From DQ towards DQG, one inequality at a time: HOCHS, (6e, 6o)

The model geometry is planar Cs, with these bond lengths in Å: C–S 1.62; C–O 1.32; C–H1 1.09; O–H2 0.97. Angles: S–C–O 126°, H1–C–O 110°, H2–O–C 108°. Dihedral: S–C–O–H2 0°. H is the Coulomb Hamiltonian of 6 electrons in the 6 natural orbitals of a ¹A′ CASSCF/def2-SVP solution, with 13 inner orbitals (11 a′, 2 a″) kept full. This finite model is defined by its integrals in double precision, and its lower bounds say nothing about the continuum.

Orbitals (Cs labels; main atomic weights):
1 (a′): σ(C–O); O 2p 57%, C 2p 19%
2 (a′): σ(C–H1); C 2p 44%, H1 1s 40%
3 (a″): π(C–S); S 3p 64%, C 2p 35%
4 (a″): π*(C–S, C–O); C 2p 58%, S 3p 34%
5 (a′): σ*(C–H1); H1 1s 48%, C 2s 25%
6 (a′): σ*(C–O); C 2p 44%, O 2p 22%

The determinant Φ with occupations |222000⟩ lies at −511.1897 hartree. E is H's lowest singlet eigenvalue, in millihartree (mEh) from there, and −E will be called the correlation energy. Starting from the DQ lower bound, how much does each short violated inequality of type G buy?

Energy bounds are rounded outwards (lower ones down, upper ones up). The gaps and percentages that follow come from the printed numbers.

⟨H⟩ is linear in the one- and two-electron density matrices (the moments), so its minimum under conditions that every state obeys is a lower bound, here certified in interval arithmetic. The minimizing moments are called the optimum. With annihilators a, occupations n = a†a and their total N, ⟨B†B⟩ ≥ 0 for any linear combination B of monomials aa (D), a†a† (Q) or a†a (G). The moments are spin-invariant, and obey the sum rules ⟨X(N − 6)⟩ = ⟨XS_z⟩ = 0 for X = 1 or a†a.

Full CI (95 ¹A′ functions) gives a state Ψ with the leading weights |222000⟩ 0.949, |220200⟩ 0.031, |202020⟩ 0.0056, |022002⟩ 0.0038, |211110⟩ 0.0016, |022011⟩ 0.0014 and occupations 1.984, 1.980, 1.933, 0.068, 0.019, 0.016. Ψ proves E ≤ −62.20 and is numerically exact, so a lower bound's gap to that is its own slack. DQ gives E ≥ −173.8, a gap of 179% of the correlation energy, and DQG gives E ≥ −66.02 (6.1%, in 0.05 s). Each step below finds a few monomials that expose a violation in the last optimum, imposes the condition on all their combinations (a small block of its matrix), and minimizes again. Progress is given as a share of the way from DQ to DQG. Moments are uncertified, and those of the DQ optimum include the occupations 1.937, 1.937, 1.937, 0.063, 0.063, 0.063.

Step 1. The optimum violates G on orbital 4 [π*(C–S, C–O)]. For B = a†₄↑a₄↓, B†B = (1−n₄↑)n₄↓ = n₄↓ − n₄↑n₄↓ has the mean 0.002 in Ψ, but −0.011 in that optimum. Then E ≥ −172.6, up by 1.2, and 1.1% of the way.

Step 2. The optimum violates G on orbitals 2 [σ(C–H1)], 3 [π(C–S)], 4 [π*(C–S, C–O)] and 5 [σ*(C–H1)]. Take B₁ = a†₄↓a₃↓, B₂ = a†₃↑a₄↑ and B₃ = a†₂↑a₅↑.
rounded mean of | Ψ | after step 1
B₁†B₁ = n₃↓(1−n₄↓) = n₃↓ − n₃↓n₄↓ | 0.966 | 0.962
B₂†B₂ = (1−n₃↑)n₄↑ = n₄↑ − n₃↑n₄↑ | 0.033 | 0.038
B₃†B₃ = (1−n₂↑)n₅↑ = n₅↑ − n₂↑n₅↑ | 0.008 | 0.031
B₁†B₂ = a†₃↓a₄↓a†₃↑a₄↑ = a†₃↑a†₃↓a₄↓a₄↑ | −0.176 | −0.190
B₁†B₃ = a†₃↓a₄↓a†₂↑a₅↑ = −a†₂↑a†₃↓a₅↑a₄↓ | −0.023 | −0.146
B₂†B₃ = a†₄↑a₃↑a†₂↑a₅↑ = −a†₂↑a†₄↑a₅↑a₃↑ | 0.006 | −0.001
For B = B₁ + 3B₂ + 3B₃, the last column gives ⟨B†B⟩ = 0.962 + 9×0.038 + 9×0.031 − 6×0.190 − 6×0.146 − 18×0.001 = −0.451, against 0.249 in Ψ. Then E ≥ −164.2, up by 8.4, and 8.9% of the way.

Step 3. The optimum violates G on orbitals 1 [σ(C–O)], 2 [σ(C–H1)], 5 [σ*(C–H1)] and 6 [σ*(C–O)]. Take B₁ = a†₅↓a₂↓, B₂ = a†₆↑a₁↑ and B₃ = a†₂↑a₅↑.
rounded mean of | Ψ | after step 2
B₁†B₁ = n₂↓(1−n₅↓) = n₂↓ − n₂↓n₅↓ | 0.988 | 0.970
B₂†B₂ = n₁↑(1−n₆↑) = n₁↑ − n₁↑n₆↑ | 0.990 | 0.970
B₃†B₃ = (1−n₂↑)n₅↑ = n₅↑ − n₂↑n₅↑ | 0.008 | 0.030
B₁†B₂ = a†₂↓a₅↓a†₆↑a₁↑ = −a†₂↓a†₆↑a₅↓a₁↑ | 0.002 | 0.000
B₁†B₃ = a†₂↓a₅↓a†₂↑a₅↑ = a†₂↑a†₂↓a₅↓a₅↑ | −0.076 | −0.142
B₂†B₃ = a†₁↑a₆↑a†₂↑a₅↑ = −a†₁↑a†₂↑a₆↑a₅↑ | −0.010 | −0.171
For B = B₁ + B₂ + 5B₃, the last column gives ⟨B†B⟩ = 0.970 + 0.970 + 25×0.030 + 2×0.000 − 10×0.142 − 10×0.171 = −0.440, against 1.322 in Ψ. Then E ≥ −158.5, up by 5.7, and 14% of the way.

Step 4. The optimum violates G on orbitals 1 [σ(C–O)], 2 [σ(C–H1)], 3 [π(C–S)], 4 [π*(C–S, C–O)], 5 [σ*(C–H1)] and 6 [σ*(C–O)]. Take B₁ = a†₆↑a₂↑, B₂ = a†₄↓a₃↓ and B₃ = a†₁↑a₅↑.
rounded mean of | Ψ | after step 3
B₁†B₁ = n₂↑(1−n₆↑) = n₂↑ − n₂↑n₆↑ | 0.984 | 0.962
B₂†B₂ = n₃↓(1−n₄↓) = n₃↓ − n₃↓n₄↓ | 0.966 | 0.956
B₃†B₃ = (1−n₁↑)n₅↑ = n₅↑ − n₁↑n₅↑ | 0.002 | 0.024
B₁†B₂ = a†₂↑a₆↑a†₄↓a₃↓ = −a†₂↑a†₄↓a₆↑a₃↓ | −0.002 | 0.001
B₁†B₃ = a†₂↑a₆↑a†₁↑a₅↑ = a†₁↑a†₂↑a₆↑a₅↑ | 0.010 | 0.153
B₂†B₃ = a†₃↓a₄↓a†₁↑a₅↑ = −a†₁↑a†₃↓a₅↑a₄↓ | −0.013 | −0.129
For B = B₁ − B₂ − 5B₃, the last column gives ⟨B†B⟩ = 0.962 + 0.956 + 25×0.024 − 2×0.001 − 10×0.153 − 10×0.129 = −0.304, against 1.774 in Ψ. Then E ≥ −155.5, up by 3.0, and 17% of the way.

Step 5. The optimum violates G on orbitals 1 [σ(C–O)], 3 [π(C–S)], 4 [π*(C–S, C–O)] and 6 [σ*(C–O)]. Take B₁ = a†₄↓a₃↓, B₂ = a†₃↑a₄↑ and B₃ = a†₁↑a₆↑.
rounded mean of | Ψ | after step 4
B₁†B₁ = n₃↓(1−n₄↓) = n₃↓ − n₃↓n₄↓ | 0.966 | 0.956
B₂†B₂ = (1−n₃↑)n₄↑ = n₄↑ − n₃↑n₄↑ | 0.033 | 0.044
B₃†B₃ = (1−n₁↑)n₆↑ = n₆↑ − n₁↑n₆↑ | 0.006 | 0.028
B₁†B₂ = a†₃↓a₄↓a†₃↑a₄↑ = a†₃↑a†₃↓a₄↓a₄↑ | −0.176 | −0.179
B₁†B₃ = a†₃↓a₄↓a†₁↑a₆↑ = −a†₁↑a†₃↓a₆↑a₄↓ | −0.013 | −0.135
B₂†B₃ = a†₄↑a₃↑a†₁↑a₆↑ = −a†₁↑a†₄↑a₆↑a₃↑ | 0.004 | −0.001
For B = B₁ + 3B₂ + 3B₃, the last column gives ⟨B†B⟩ = 0.956 + 9×0.044 + 9×0.028 − 6×0.179 − 6×0.135 − 18×0.001 = −0.298, against 0.255 in Ψ. Then E ≥ −153.4, up by 2.1, and 19% of the way.

Step 6. The optimum violates G on orbitals 4 [π*(C–S, C–O)] and 5 [σ*(C–H1)]. Take B₁ = a†₅↑a₄↓ and B₂ = a†₄↑a₅↓.
rounded mean of | Ψ | after step 5
B₁†B₁ = n₄↓(1−n₅↑) = n₄↓ − n₄↓n₅↑ | 0.0326 | 0.0123
B₂†B₂ = (1−n₄↑)n₅↓ = n₅↓ − n₄↑n₅↓ | 0.0084 | 0.0021
B₁†B₂ = a†₄↓a₅↑a†₄↑a₅↓ = −a†₄↑a†₄↓a₅↓a₅↑ | −0.0019 | −0.0105
In the last column the cross term's size exceeds the Cauchy–Schwarz limit √(0.0123×0.0021) = 0.0051. For B = B₁ + B₂, ⟨B†B⟩ = 0.0123 + 0.0021 − 2×0.0105 = −0.0066, against 0.0372 in Ψ. Then E ≥ −153.3, up by 0.1, and 19% of the way.

Step 7. The optimum violates G on orbitals 2 [σ(C–H1)], 3 [π(C–S)], 4 [π*(C–S, C–O)] and 5 [σ*(C–H1)]. Take B₁ = a†₄↑a₃↑, B₂ = a†₃↓a₄↓ and B₃ = a†₂↑a₅↑.
rounded mean of | Ψ | after step 6
B₁†B₁ = n₃↑(1−n₄↑) = n₃↑ − n₃↑n₄↑ | 0.966 | 0.958
B₂†B₂ = (1−n₃↓)n₄↓ = n₄↓ − n₃↓n₄↓ | 0.033 | 0.042
B₃†B₃ = (1−n₂↑)n₅↑ = n₅↑ − n₂↑n₅↑ | 0.008 | 0.030
B₁†B₂ = a†₃↑a₄↑a†₃↓a₄↓ = a†₃↑a†₃↓a₄↓a₄↑ | −0.176 | −0.162
B₁†B₃ = a†₃↑a₄↑a†₂↑a₅↑ = −a†₂↑a†₃↑a₅↑a₄↑ | −0.009 | −0.124
B₂†B₃ = a†₄↓a₃↓a†₂↑a₅↑ = −a†₂↑a†₄↓a₅↑a₃↓ | 0.003 | −0.004
For B = B₁ + 3B₂ + 3B₃, the last column gives ⟨B†B⟩ = 0.958 + 9×0.042 + 9×0.030 − 6×0.162 − 6×0.124 − 18×0.004 = −0.182, against 0.279 in Ψ. Then E ≥ −152.8, up by 0.5, and 19% of the way.

Step 8. The optimum violates G on orbitals 1 [σ(C–O)], 3 [π(C–S)], 4 [π*(C–S, C–O)] and 5 [σ*(C–H1)]. Take B₁ = a†₄↑a₃↑, B₂ = a†₃↓a₄↓ and B₃ = a†₁↑a₅↑.
rounded mean of | Ψ | after step 7
B₁†B₁ = n₃↑(1−n₄↑) = n₃↑ − n₃↑n₄↑ | 0.966 | 0.960
B₂†B₂ = (1−n₃↓)n₄↓ = n₄↓ − n₃↓n₄↓ | 0.033 | 0.040
B₃†B₃ = (1−n₁↑)n₅↑ = n₅↑ − n₁↑n₅↑ | 0.002 | 0.028
B₁†B₂ = a†₃↑a₄↑a†₃↓a₄↓ = a†₃↑a†₃↓a₄↓a₄↑ | −0.176 | −0.156
B₁†B₃ = a†₃↑a₄↑a†₁↑a₅↑ = −a†₁↑a†₃↑a₅↑a₄↑ | −0.003 | −0.108
B₂†B₃ = a†₄↓a₃↓a†₁↑a₅↑ = −a†₁↑a†₄↓a₅↑a₃↓ | 0.001 | −0.005
For B = B₁ + 3B₂ + 3B₃, the last column gives ⟨B†B⟩ = 0.960 + 9×0.040 + 9×0.028 − 6×0.156 − 6×0.108 − 18×0.005 = −0.102, against 0.225 in Ψ. Then E ≥ −152.5, up by 0.3, and 20% of the way.

Step 9. The optimum violates G on orbital 1 [σ(C–O)]. For B = a†₁↑a₁↓, B†B = (1−n₁↑)n₁↓ = n₁↓ − n₁↑n₁↓ has the mean 0.002 in Ψ, but −0.003 in that optimum. Then E ≥ −152.4, up by 0.1, and 20% of the way.

Step 10. The optimum violates G on orbitals 1 [σ(C–O)], 2 [σ(C–H1)], 3 [π(C–S)], 4 [π*(C–S, C–O)], 5 [σ*(C–H1)] and 6 [σ*(C–O)]. Take B₁ = a†₅↑a₂↑, B₂ = a†₄↑a₃↑ and B₃ = a†₁↑a₆↑.
rounded mean of | Ψ | after step 9
B₁†B₁ = n₂↑(1−n₅↑) = n₂↑ − n₂↑n₅↑ | 0.988 | 0.969
B₂†B₂ = n₃↑(1−n₄↑) = n₃↑ − n₃↑n₄↑ | 0.966 | 0.962
B₃†B₃ = (1−n₁↑)n₆↑ = n₆↑ − n₁↑n₆↑ | 0.006 | 0.028
B₁†B₂ = a†₂↑a₅↑a†₄↑a₃↑ = −a†₂↑a†₄↑a₅↑a₃↑ | 0.006 | 0.006
B₁†B₃ = a†₂↑a₅↑a†₁↑a₆↑ = −a†₁↑a†₂↑a₆↑a₅↑ | −0.010 | −0.139
B₂†B₃ = a†₃↑a₄↑a†₁↑a₆↑ = −a†₁↑a†₃↑a₆↑a₄↑ | −0.005 | −0.121
For B = B₁ + B₂ + 6B₃, the last column gives ⟨B†B⟩ = 0.969 + 0.962 + 36×0.028 + 2×0.006 − 12×0.139 − 12×0.121 = −0.169, against 2.002 in Ψ. Then E ≥ −151.6, up by 0.8, and 21% of the way.

Some later steps, taken in the same way:
step | type | the block's lowest eigenvalue | E ≥ | of the way | gap over −E
15 | G | −0.0011 | −150.3 | 22% | 142%
20 | G | −0.0012 | −150.2 | 22% | 141%
30 | G | −0.00020 | −150.0 | 22% | 141%
34 | G | −0.000008 | −150.0 | 22% | 141%

At step 10, withdrawing the block of step 1, 2, 3, 4, 5, 6, 7, 8, 9 or 10 would cost under 0.1, 1.2, 1.0, 1.2, 1.3, 0.6, 0.3, 0.7, 0.1 or 0.8 mEh. After step 34 the search finds nothing more to add. After step 34, the whole matrix still has an eigenvalue of −0.40 in G.